Temple and Schur bounds for Cu₆ as a centred wheel with 5 spokes

All 6 sites are Cu²⁺ (s = 1/2). H = Σ J Sᵢ·Sⱼ over 10 bonds (model values, cm⁻¹):
J = 60 on 1–2, 1–5, 2–6, 5–6
J = 30 on 1–6, 3–4
J = 25 on 2–3
J = 20 on 4–5
J = −10 on 3–6, 4–6
Bound E(S), the lowest energy of total spin S, and find the ground state's spin.

Bounds are rounded outwards (lower ones down, upper ones up), and the squared elements w and the terms of Schur's sum are rounded up. Errors and differences come from the printed numbers.

With S(…) summing spins, H is H₀ = 30 S₁·S₆ + 60 S(1,6)·S(2,5) + 30 S₃·S₄ plus V = 25 S₂·S₃ − 10 S₃·S₆ + 20 S₄·S₅ − 10 S₄·S₆. If S(1,6), S(2,5), S(1,2,5,6) and S(3,4) have spins a, b, c and d, H₀ has Kambe's levels ε = −15 a(a+1) − 30 b(b+1) + 30 c(c+1) + 15 d(d+1) − 45. Piece by piece,
  25 S₂·S₃ ≥ −25×(1/2)×(1/2 + 1) = −18.75
  −10 S₃·S₆ ≥ −10×(1/2)×(1/2) = −2.5
  20 S₄·S₅ ≥ −20×(1/2)×(1/2 + 1) = −15
  −10 S₄·S₆ ≥ −10×(1/2)×(1/2) = −2.5
So V ≥ −18.75 − 2.5 − 15 − 2.5 = −38.75.

By Weyl, a sector's nth level is at least its nth ε − 38.75; ρ is this bound for n = 2. Its first Kambe state has ⟨H⟩ = η ≥ E, where each bond of V adds J × projection factors × the dot product of the groups it joins. V's squared elements w to other states follow from 6j symbols, and only nonzero ones are listed. Temple gives E ≥ η − Σw/(ρ − η) if η < ρ. The Schur complement gives E ≥ L if L < ρ and Σ w/(ε − 38.75 − L) ≤ η − L.

S = 0, 5 multiplets: (a, b, c, d) = (1, 1, 0, 0) at ε = −135, (0, 0, 0, 0) at −45, (1, 1, 1, 1) at −45, (0, 1, 1, 1) at −15, …
  η = −135 + 0 + 0 + 0 + 0 = −135, and ρ = −83.75.
  To (1, 1, 1, 1) at −45: w = (25 + 10 − 20 − 10)²×1/8 = 3.125
  To (1, 0, 1, 1) at 15: w = (25 + 20)²×1/16 < 126.6
  Temple: E ≥ −135 − 129.725/51.25 ≥ −137.532.
  Schur: L = −136.186 works, as 3.125/52.436 + 126.6/112.436 ≤ 0.0596 + 1.126 = 1.1856 ≤ 1.186.

S = 1, 9 multiplets: (a, b, c, d) = (1, 1, 0, 1) at ε = −105, (1, 1, 1, 0) at −75, (0, 1, 1, 0) at −45, (1, 1, 1, 1) at −45, …
  η = −105 + 0 + 0 + 0 + 0 = −105, and ρ = −113.75.
  To (1, 1, 1, 0) at −75: w = (25 + 10 − 20 − 10)²×1/24 < 1.042
  To (1, 1, 1, 1) at −45: w = (25 + 10 + 20 + 10)²×1/12 < 352.1
  To (0, 1, 1, 1) at −15: w = (−10 − 10)²×1/24 < 16.67
  To (1, 0, 1, 0) at −15: w = (25 + 20)²×1/48 < 42.19
  To (1, 0, 1, 1) at 15: w = (25 − 20)²×1/24 < 1.042
  Temple fails, as η ≥ ρ.
  Schur: L = −116.897 works, as 1.042/3.147 + 352.1/33.147 + 16.67/63.147 + 42.19/63.147 + 1.042/93.147 ≤ 0.3312 + 10.6224 + 0.264 + 0.6682 + 0.0112 = 11.897 ≤ 11.897.

Diagonalization certifies −135.8296 ≤ E(0) ≤ −135.8295. Errors from that upper end, relative to η − E ≈ −135 + 135.8295 = 0.8295, with Schur and Ritz keeping the lowest Kambe states exactly:
  Weyl: ≥ −173.75 (4571%)
  Temple: ≥ −137.532 (205%)
  1 state: ≥ −136.186 (43%), ≤ −135 (100%)
  3 states: ≥ −136.171 (41%), ≤ −135.037 (95.5%)
  4 states: ≥ −136.171 (41%), ≤ −135.037 (95.5%)
Second-order perturbation theory, −135 − 3.125/90 − 126.6/150 ≈ −135.879, is too low by 6.0% of η − E.

For other spins Weyl gives E(2) ≥ −83.75 from (1, 1, 1, 1), E(3) ≥ 36.25 from (1, 1, 2, 1). So S = 0 is lowest, by between −116.897 + 135.8295 = 18.9325 and −105 + 135.8296 = 30.8296 cm⁻¹.